The best order of 5 unequal ions on a ring

5 classical particles move on a circle of radius 1: 2 of kind A (charge q = 2), 1 of kind B (charge q = 3), 1 of kind C (charge q = 4) and 1 of kind D (charge q = 6). A pair at chord distance r adds qq′/r. Find the order in the ground state, and enclose its energy E₀.

Bounds, including the cost of other orders, are rounded outwards (lower ones down, upper ones up), and the closest rival's energy down and its slack up. Percentages come from the printed bounds.

Clusters first. Each pair is best off diametrically opposite, which gives AA 1 × 2, AB 2 × 3, AC 2 × 4, AD 2 × 6, BC 1 × 6, BD 1 × 9, CD 1 × 12. So E₀ ≥ 55. The sum of a triple's three such pair energies has the minimum (certified as below) AAB 9.206 (×1), AAC 11.437 (×1), AAD 15.816 (×1), ABC 14.893 (×2), ABD 20.409 (×2), ACD 24.912 (×2), BCD 30.938 (×1). Each pair lies in 3 triples, and dividing the total by 3 gives E₀ ≥ 62.60. The 5 clusters of 4, divided by 3, give 68.61.

In a fixed cyclic order a pair's angle θ stays between 0 and 2π, and with r = 2 sin(θ/2) its energy has a second derivative of at least (1/8)qq′. Under shifts δ with Σqδ = 0, the pairs' Taylor terms ½ × (1/8)qq′(δ − δ′)² add up to (17/16)Σqδ², as Σq = 17. So trial angles with net torques G (per radian) bound their whole order by E ≥ E_trial − Σ (4/17)G²/q. Take ABCAD at 0, 60, 135, 203, 282 degrees. For each later particle, a row gives the distance, the pair energy and the torque on that particle, each calculated from the angles.
A₁ | 1, 6, 5.1962 | 1.848, 4.32957, 0.8967 | 1.96, 2.04097, −0.2076 | 1.259, 9.53409, −5.8868
B₂ | 1.218, 9.85608, 6.4223 | 1.897, 3.16348, 0.5292 | 1.867, 9.6403, −1.8503
C₃ | 1.118, 7.15317, 5.3025 | 1.918, 12.51539, 1.8536
A₄ | 1.272, 9.4328, 5.7215
particle | G | slack
A₁ | 0.0015 | 2.6×10⁻⁷
B₂ | 0.095 | 0.00071
C₃ | 0.1629 | 0.0016
A₄ | −0.0974 | 0.0011
D₅ | −0.162 | 0.0010
The rows' pair energies sum to 21.90463 + 22.65986 + 19.66856 + 9.4328. The minimum for ABCAD is therefore in [73.6614, 73.6659].

trial for ABCAD | lower | upper | gap/E₀
equal spacing | 71.7 | 74.1 | 3.3%
equilibrium rounded to 5° | 73.47 | 73.71 | 0.33%
equilibrium rounded to 1° | 73.6614 | 73.6659 | 0.0061%
equilibrium rounded to 0.1° | 73.664360 | 73.664375 | 2.0×10⁻⁵%
Measured from the final upper bound, the cluster bounds leave 25%, 15% and 6.9%.

The closest rival, ABDAC, taken at 0, 60, 148, 227, 294, has the torques 0.038, 0.032, −0.037, −0.055, 0.023, so it can't go below its energy less its slack, 73.7046 − 0.0007 = 73.7039. Certifying all 6 orders (up to rotation and reflection) at their equilibria, in interval arithmetic, took under 0.01 s.
rank | order | spacings, each to the nearest degree | E, at least
1 | ABCAD | 60, 75, 67, 79, 78 | 73.664370
2 | ABDAC | 60, 88, 79, 67, 66 | 73.7044
3 | AACBD | 52, 66, 76, 88, 78 | 73.7419
4 | ABACD | 60, 59, 66, 96, 78 | 73.787
5 | AABCD | 52, 59, 75, 97, 78 | 73.830
6 | AABDC | 51, 59, 88, 96, 66 | 73.875
The first equilibrium's energy is at most 73.664371. So 73.664370 ≤ E₀ ≤ 73.664371, and the ground state is ABCAD. Any inequivalent order costs at least 0.040 more, about 0.054% of E₀.